An electron in an island with two mirror planes and 13 facets

In nm, the crystal is cut out by z ≥ 0, y ≤ 3, x + y ≤ 4, x + z ≤ 3 and x + y + z ≤ 5, with their images under sign changes of x and y. Bound the lowest eigenvalue λ of the continuum −∇² with hard walls, and the confinement energy 38.1λ/m meV for an effective mass of m = 0.067 electron masses.

Bounds are rounded outwards (lower ones down, upper ones up). Gaps, percentages and energies in meV come from the printed bounds.

facet | copies | corners | area | distance from (0, 0, 3/2) | copies×area/distance
z = 0 | 1 | (−3, −1, 0), (−1, −3, 0), (1, −3, 0), (3, −1, 0), (3, 1, 0), (1, 3, 0), (−1, 3, 0), (−3, 1, 0) | 28 | 3/2 | 56/3
y = 3 | 2 | (−1, 3, 0), (−1, 3, 1), (0, 3, 2), (1, 3, 1), (1, 3, 0) | 3 | 3 | 2
x + y = 4 | 4 | (3, 1, 0), (1, 3, 0), (1, 3, 1), (2, 2, 1) | 3√2/2 | 2√2 | 3
x + z = 3 | 2 | (2, −2, 1), (3, −1, 0), (3, 1, 0), (2, 2, 1), (0, 2, 3), (0, −2, 3) | 11√2 | 3√2/4 | 88/3
x + y + z = 5 | 4 | (2, 2, 1), (1, 3, 1), (0, 3, 2), (0, 2, 3) | 3√3/2 | 7√3/6 | 36/7

The volume is 14 + 6 + 8 + 11 + 7 = 46, and a ball of that volume has a lower level (Faber–Krahn), so λ ≥ 1.997. A trial state that is constant on scaled copies of the surface gives λ ≤ π²Σ(area/distance)/(3×volume) ≈ π²×58.143/(3×46.000), at most 4.159.

The section at height z has the area S = 28 − 4z − 2z² for 0 ≤ z ≤ 1, 34 − 12z for 1 ≤ z ≤ 2 and 42 − 20z + 2z² for 2 ≤ z ≤ 3. By Faber–Krahn in the plane it costs at least V = (2.4048255…)²π/S, so the lowest level of −f″ + Vf is a lower bound. With each slab's least V, integrate −f″ + Vf = 2.29f downwards from f(3) = 0:

down to z | largest S | V ≥ | −f′/f
2.8 | 1.680 | 10.8 | 5.55
2.6 | 3.520 | 5.16 | 2.95
2.4 | 5.520 | 3.29 | 1.99
2.2 | 7.680 | 2.36 | 1.43
2 | 10.00 | 1.81 | 1.04
1.8 | 12.40 | 1.46 | 0.719
1.6 | 14.80 | 1.22 | 0.438
1.4 | 17.20 | 1.05 | 0.170
1.2 | 19.60 | 0.926 | −0.104
1 | 22.00 | 0.825 | −0.411
0.8 | 23.52 | 0.772 | −0.787
0.6 | 24.88 | 0.730 | −1.32
0.4 | 26.08 | 0.696 | −2.25
0.2 | 27.12 | 0.669 | −4.78
0 | 28.00 | 0.648 | −226

With no node, λ ≥ 2.29. Among states even under x → −x and y → −y, Liu's Crouzeix–Raviart bound (11545 faces) puts the first two levels above 2.74 and 4.59. Given the second, Lehmann–Goerisch turns each Ritz upper bound into a lower one, here with polynomials on 95 tetrahedra:

degree | functions | lower | upper | gap/upper | time
2 | 115 | 2.89 | 3.16 | 8.5% | 20 ms
3 | 398 | 3.0608 | 3.0661 | 0.17% | 40 ms
4 | 958 | 3.06387 | 3.06462 | 0.024% | 0.1 s
6 | 3289 | 3.064333 | 3.064410 | 0.0025% | 0.6 s

With 3.064333 ≤ λ ≤ 3.064410, the energy is 1742.55 to 1742.60 meV, of which Faber–Krahn proves 65% and the slices 75%. The lowest level that is odd under x → −x lies in [5.838, 5.851], by the same method, so it is 1577.2 to 1584.7 meV higher. The lowest level that is odd under y → −y lies in [4.0157, 4.0182], by the same method, so it is 540.9 to 542.5 meV higher.